Building the Kantorovich potential of seven electrons on 7 sites of a diamond lattice

A finite lattice model has seven electrons, at most two per site. With coordinates in units of 1/√3, the sites are A (2,0,0), B (1,1,1), C (1,5,1), D (2,2,2), E (0,4,2), F (3,1,3), G (1,3,3). The softened Coulomb pair energy 200/√(r² + 2) is rounded to w = 115, 93, 84, 74, 69, 63, 60 at squared distances r² = 1, 8/3, 11/3, 16/3, 19/3, 8, 9. A pair on one site has w = 141. The mean occupations are ρ = A 1.8, B 1.1, C 0.3, D 1.1, E 0.4, F 1.7, G 0.6. A plan is a mixture of configurations (lists of occupied sites) with these means, and V is the least mean repulsion of any plan. No quantum state with these occupations has less.

The pair energies are
    A   B   C   D   E   F   G
A 141 115  60  93  63  84  69
B     141  74 115  84  93  93
C         141  84 115  63  93
D             141  93 115 115
E                 141  69 115
F                     141  93
G                         141

Given any potential u on the sites, call a configuration's repulsion minus its sum of u its net energy. If c is the lowest of the 393 net energies, averaging gives V ≥ c + Σ u_i ρ_i. Start from the Hartree potential Σ_j w_ij ρ_j, rounded: u = A 710, B 758, C 533, D 776, E 585, F 722, G 670. The lowest is AABDEFF, with c = 2006 − 710 − 710 − 758 − 776 − 585 − 722 − 722 = −2977, so V ≥ −2977 + 4988.7 = 2011.7.

If every lowest configuration has at most k electrons in a set S, but ρ(S) > k, raising u on S by δ gains δ(ρ(S) − k), until a fuller configuration ties. Each step scans many sets for an S with a large gain. It lists the configurations that are lowest, then one that ties with them soonest and its present net energy.
1. S = BCDG has ρ = 3.1 but gets 2 from AABDEFF. AABDFFG has 3 there, at 2097 − 710 − 710 − 758 − 776 − 722 − 722 − 670 = −2971, so δ = 6. Now u = (710, 764, 539, 782, 585, 722, 676), c = −2989, V ≥ 2018.3.
2. S = BCEG has ρ = 2.4 but gets 2 from AABDEFF, AABDFFG. ABBCFFG has 4 there, at 1920 − 710 − 764 − 764 − 539 − 722 − 722 − 676 = −2977, so δ = 12/2 = 6. Now u = (710, 770, 545, 782, 591, 722, 682), c = −3001, V ≥ 2020.7.
3. S = CDEFG has ρ = 4.1 but gets 4 from AABDEFF, AABDFFG, ABBCFFG. ABCDFFG has 5 there, at 1948 − 710 − 770 − 545 − 782 − 722 − 722 − 682 = −2985, so δ = 16. Now u = (710, 770, 561, 798, 607, 738, 698), c = −3065, V ≥ 2022.3.
4. S = ABCD has ρ = 4.3 but gets 4 from AABDEFF, AABDFFG, ABBCFFG, ABCDFFG. AABCDFG has 5 there, at 1921 − 710 − 710 − 770 − 561 − 798 − 738 − 698 = −3064, so δ = 1. Now u = (711, 771, 562, 799, 607, 738, 698), c = −3069, V ≥ 2022.6.
5. S = BD has ρ = 2.2 but gets 2 from AABCDFG, AABDEFF, AABDFFG, ABBCFFG, ABCDFFG. AABDDFG has 3 there, at 2159 − 711 − 711 − 771 − 799 − 799 − 738 − 698 = −3068, so δ = 1. Now u = (711, 772, 562, 800, 607, 738, 698), c = −3071, V ≥ 2022.8.

The lowest configurations can now be mixed into ρ, and such a plan attains the bound:
probability | configuration | repulsion | sum of u
0.3 | AABDEFF | 2006 | 5077
0.2 | AABCDFG | 1921 | 4992
0.2 | AABDFFG | 2097 | 5168
0.1 | AABDDFG | 2159 | 5230
0.1 | ABBDEFF | 2067 | 5138
0.1 | ABCDFFG | 1948 | 5019
Hence V = 0.3·2006 + 0.2·1921 + 0.2·2097 + 0.1·2159 + 0.1·2067 + 0.1·1948 = 2022.8, which is 471.6 below the mean field, ½Σ_ij w_ij ρ_i ρ_j = 2494.4. Relative to that 471.6, the gap was 2.4% initially, 0.95% after step 1, 0.11% after step 3 and 0.042% after step 4.

Other starting points would have given:
trial potential | u, rounded | lowest | V ≥ | gap
zero | 0, 0, 0, 0, 0, 0, 0 | AACCEFF | 1745 | 59%
the Fermi–Amaldi potential, 6/7 of Σ_j w_ij ρ_j | 609, 650, 457, 665, 502, 619, 574 | AABCFFG | 2004.3 | 3.9%
the potential of ρ less the one unit of charge nearest the site (its own first) | 569, 617, 417, 635, 460, 581, 539 | AABCFFG | 2012.6 | 2.2%